A sum of squares for the XXZ model on a square

Each site has a spin ½ with Pauli matrices X, Y, Z, and a string is a product of these. Enclose the lowest eigenvalue E₀ of
  H = 3X₁X₂ + 3Y₁Y₂ + 2X₁X₄ + 2Y₁Y₄ + 2X₂X₃ + 2Y₂Y₃ + 3X₃X₄ + 3Y₃Y₄ − Z₁Z₂ − Z₁Z₄ − Z₂Z₃ − Z₃Z₄

Bounds are rounded outwards (lower ones down, upper ones up). Unless stated otherwise, percentages come from the rounded numbers as printed.

Giving each term its own lowest eigenvalue, E₀ ≥ −24. The aim is to write the energy as a constant plus squares A†A, whose means cannot be negative. H is unchanged by the site permutations (1 2)(3 4) and (1 3)(2 4). Average the ground state over the group that these generate, and write ≃ between operators that then have equal means. Then H ≃ 6X₁X₂ + 6Y₁Y₂ + 4X₁X₄ + 4Y₁Y₄ − 2Z₁Z₂ − 2Z₁Z₄. In A†A, two strings with real coefficients leave a cross term only if they commute, and a relative factor i reverses that. Take
  A₁ = Y₁Y₄ − 2Z₃Z₄ − 4iY₁Z₃X₄ − 3iY₁X₂Z₄ − 7iY₁X₃Z₄
    A₁†A₁ = 79 − 8Z₃Z₄ + 6X₂X₄ + 14X₃X₄ − 16Y₁Y₄ − 28Y₁Y₃ + 56Y₃Y₄ + 42X₂X₃ ≃ 79 − 8Z₁Z₂ + 6X₁X₃ + 14X₁X₂ − 16Y₁Y₄ − 28Y₁Y₃ + 56Y₁Y₂ + 42X₁X₄
  A₂ = Z₃Z₄ − 5iY₁X₂Z₃ + 3iX₁Y₂Z₃ − 2iY₁Z₃X₄ + 4iX₁Z₃Y₄ − 10Z₁Z₃ − Y₁Y₃
    A₂†A₂ = 156 + 84Y₁Y₄ + 48X₁X₄ − 36Z₁Z₄ − 30Z₁Z₂ + 20X₂X₄ + 100X₁X₂ − 10X₂X₃ + 24Y₂Y₄ + 60Y₁Y₂ − 4X₃X₄ − 20X₁X₃ ≃ 156 + 84Y₁Y₄ + 38X₁X₄ − 36Z₁Z₄ − 30Z₁Z₂ + 96X₁X₂ + 24Y₁Y₃ + 60Y₁Y₂
Let W = 4A₁†A₁ + 5A₂†A₂, and compare it with the energy term by term:
operator | coefficient in W | in 90H
X₁X₂ | 4·14 + 5·96 = 536 | 540
Y₁Y₂ | 4·56 + 5·60 = 524 | 540
X₁X₄ | 4·42 + 5·38 = 358 | 360
Y₁Y₄ | 4·(−16) + 5·84 = 356 | 360
Z₁Z₂ | 4·(−8) + 5·(−30) = −182 | −180
Z₁Z₄ | 5·(−36) = −180 | −180
X₁X₃ | 4·6 = 24 | 0
Y₁Y₃ | 4·(−28) + 5·24 = 8 | 0
1 | 4·79 + 5·156 = 1096 | 0
So 90H ≃ W − 1096 + 4X₁X₂ + 16Y₁Y₂ + 2X₁X₄ + 4Y₁Y₄ + 2Z₁Z₂ − 24X₁X₃ − 8Y₁Y₃. As ⟨W⟩ ≥ 0 and no string's mean exceeds 1 in size, E₀ ≥ (−1096 − 4 − 16 − 2 − 4 − 2 − 24 − 8)/90 = −578/45 ≥ −12.8445.

For an upper bound, start from the state with X₁X₂ = Y₁Y₂ = X₃X₄ = Y₃Y₄ = −1. With c = cos θ and s = sin θ, U = exp(iθG/2) has U†PU = cP + i·sPG if P anticommutes with G. Apply U in turn for
  G = Y₁X₃Z₄, c₁ = 21/29, s₁ = −20/29
  G = X₂Z₃Y₄, c₂ = 15/17, s₂ = 8/17
  G = Y₁X₂Z₄, c₃ = 40/41, s₃ = −9/41
Only products of the fixed strings have nonzero means in the starting state, so ⟨X₁X₂⟩ = ⟨X₃X₄⟩ = −c₁c₃ − s₁s₂s₃ = −15720/20213, ⟨Y₁Y₂⟩ = ⟨Y₃Y₄⟩ = −c₂c₃ = −600/697, ⟨X₁X₄⟩ = ⟨X₂X₃⟩ = −s₂ = −8/17, ⟨Y₁Y₄⟩ = ⟨Y₂Y₃⟩ = s₁c₃ − c₁s₂s₃ = −12088/20213, ⟨Z₁Z₂⟩ = ⟨Z₃Z₄⟩ = −c₁c₂ = −315/493, ⟨Z₁Z₄⟩ = ⟨Z₂Z₃⟩ = s₁s₂c₃ − c₁s₃ = −3187/20213. This gives ⟨H⟩ = 3·(−15720/20213) + 3·(−600/697) + 2·(−8/17) + 2·(−12088/20213) + 2·(−8/17) + 2·(−12088/20213) + 3·(−15720/20213) + 3·(−600/697) + 315/493 + 3187/20213 + 3187/20213 + 315/493 ≤ −12.5125.

Hence −12.8445 ≤ E₀ ≤ −12.5125, a gap of 2.7% of the trial energy's depth below the spectrum's mean (at 0). Numerically (uncertified) E₀ ≈ −12.5602, so the lower bound has 86% of the slack. Of the unrounded lower bound's slack in the ground state, in shares rounded to add up, the squares in turn hold 11%, 3%, and the leftover terms 86%.